⁵¹V in the f7/2–p3/2 shell model with a Gaussian force, spin 11/2

⁵¹V is modelled as three protons and eight neutrons outside an inert ⁴⁰Ca core, in the finite basis of the orbits 0f7/2 and 1p3/2 at ε = 0 and 2.1 MeV. They interact only through the force v exp(−r₁₂²/b²), for oscillator orbitals of length b, with v = −30, −30, 0 and 0 MeV in triplet-even, singlet-even, triplet-odd and singlet-odd states. Bound E, the lowest of the 1,137 levels with spin I = 11/2.

Bounds are rounded outwards (lower ones down, upper ones up). Gaps come from the printed numbers, and each set of other percentages is rounded to sum to 100%, counting any unlisted rest.

Diagonal elements of the interaction V, in MeV:
f7/2–f7/2, J = 0…7: −1.98, −1.18, −0.84, −0.87, −0.41, −0.83, −0.28, −1.94
f7/2–p3/2, J = 2…5: −0.84, −0.98, −0.47, −1.92 (T = 0) and −1.22, −0.23, −0.46, 0 (T = 1)
p3/2–p3/2, J = 0…3: −1.84, −1.15, −0.58, −1.75
Between J = 0 pairs in f7/2, p3/2, V ≈ [−1.98, −0.66; −0.66, −1.84].

Average over all determinants of protons (f7/2)³, neutrons (f7/2)⁸. Pair counts times means of the unrounded V, isospin 0 then 1, are 13.5·(−1.32995) + 41.5·(−0.48096) for f7/2–f7/2. With Σε = 0, this centroid, taken without regard to spin, is −37.91.

H is the sum over 55 pairs of V + (ε₁ + ε₂)/10, whose lowest eigenvalues, with their (J, T), are at least −2.415 (0, 1), −2.022 (5, 0), −1.941 (7, 0) and −1.767 (3, 0). So E ≥ 55·(−2.415) ≥ −132.83. By Sasaki's bound one pair state holds at most (11 − 1)/2 = 5 pairs, so filling the multiplets gives E ≥ 15·(−2.415) + 40·(−2.022) ≥ −117.11.

Minimizing ⟨H⟩ over two-body density matrices that obey necessary conditions gives a lower bound. Coupled to good angular momentum, the matrix has 30 entries, with ⟨I²⟩ = 143/4 (which fixes the spin only on average) and ⟨T²⟩ ≥ 35/4. D, Q and G require ⟨O†O⟩ ≥ 0 for O = aa, a†a† and a†a, and T1 and T2 require ⟨O†O + OO†⟩ ≥ 0 for a†a†a† and a†a†a, in blocks labelled by the rank and isospin of O. Where a row's optimum clearly violates a block not yet imposed, one is named. The last row gives up isospin averaging, to fix exactly Z = 3 valence protons.
conditions | blocks, largest size | E ≥ | gap | violated eigenvalue | time
D | 12, 3 | −102.94 | 2501% | G(1, 0): −6.6 | 20 ms
DQ | 24, 3 | −100.95 | 2423% | G(1, 0): −4.5 | 40 ms
DG | 28, 4 | −47.03 | 325% | Q(5, 0): −0.030 | 40 ms
DQG | 40, 4 | −47.00 | 324% | T2(5/2, 1/2): −0.31 | 60 ms
+T1 | 58, 12 | −44.13 | 212% | T2(7/2, 1/2): −0.15 | 0.1 s
+T2 | 79, 34 | −41.44 | 108% | – | 0.4 s
+sharp Z | 86, 68 | −40.02 | 53% | – | 3 s
From above, diagonalization (4,770 states, 0.4 s) gives −38.67. So −40.02 ≤ E ≤ −38.67 MeV, with the lower bound from the +sharp Z row, whose own certificate isn't printed. Gaps to that upper bound are shares of 2.57 MeV, the depth of V's lowest eigenvalue.

In the trial state, the DQG certificate's squares make up its gap of 8.33 MeV (G 81%, D 18%, Q 1%). Of its 16 G blocks, these matter most. Listed, from unrounded values, are the lowest eigenvalue at the DQ optimum, the MeV lost if the block is dropped, its squares' value in the trial state, and the main transitions in its leading square.
block | eigenvalue | loss | value | transitions
(3, 0) | −4.50 | 2.9 | 0.88 | 58% f7/2→f7/2, 21% p3/2→f7/2, 17% p3/2→p3/2
(1, 1) | −1.23 | 2.0 | 2.74 | 72% f7/2→f7/2, 28% p3/2→p3/2
(5, 0) | −2.25 | 1.1 | 0.80 | 53% p3/2→f7/2, 24% f7/2→f7/2, 23% f7/2→p3/2
(2, 0) | −2.25 | 0.93 | 0.27 | 69% p3/2→f7/2, 25% f7/2→f7/2, 5% f7/2→p3/2
(3, 1) | −1.17 | 0.45 | 0.95 | 37% p3/2→p3/2, 34% f7/2→f7/2, 21% p3/2→f7/2
(2, 1) | −0.44 | 0.33 | 0.95 | 52% p3/2→f7/2, 29% f7/2→f7/2, 14% p3/2→p3/2
(1, 0) | −4.50 | 0.18 | 0.07 | 94% p3/2→p3/2, 6% f7/2→f7/2
(4, 0) | −2.25 | 0.0086 | 0.04 | 66% p3/2→f7/2, 32% f7/2→f7/2

The orbits' occupations (uncertified), and the number of pairs in the fullest J = 0 isotriplet:
optimum | f7/2 | p3/2 | pairs
DQ | 7.00 | 4.00 | 31.81
DQG | 8.35 | 2.65 | 3.17
+T1 | 9.12 | 1.88 | 3.27
+T2 | 10.22 | 0.78 | 2.00
diagonalization | 10.53 | 0.47 | 1.48

With ⟨H⟩ ≤ −38.67 added, the last rung proves that the lowest state has, on average, 8.45 to 11.00 nucleons in f7/2 and 0.00 to 2.55 in p3/2.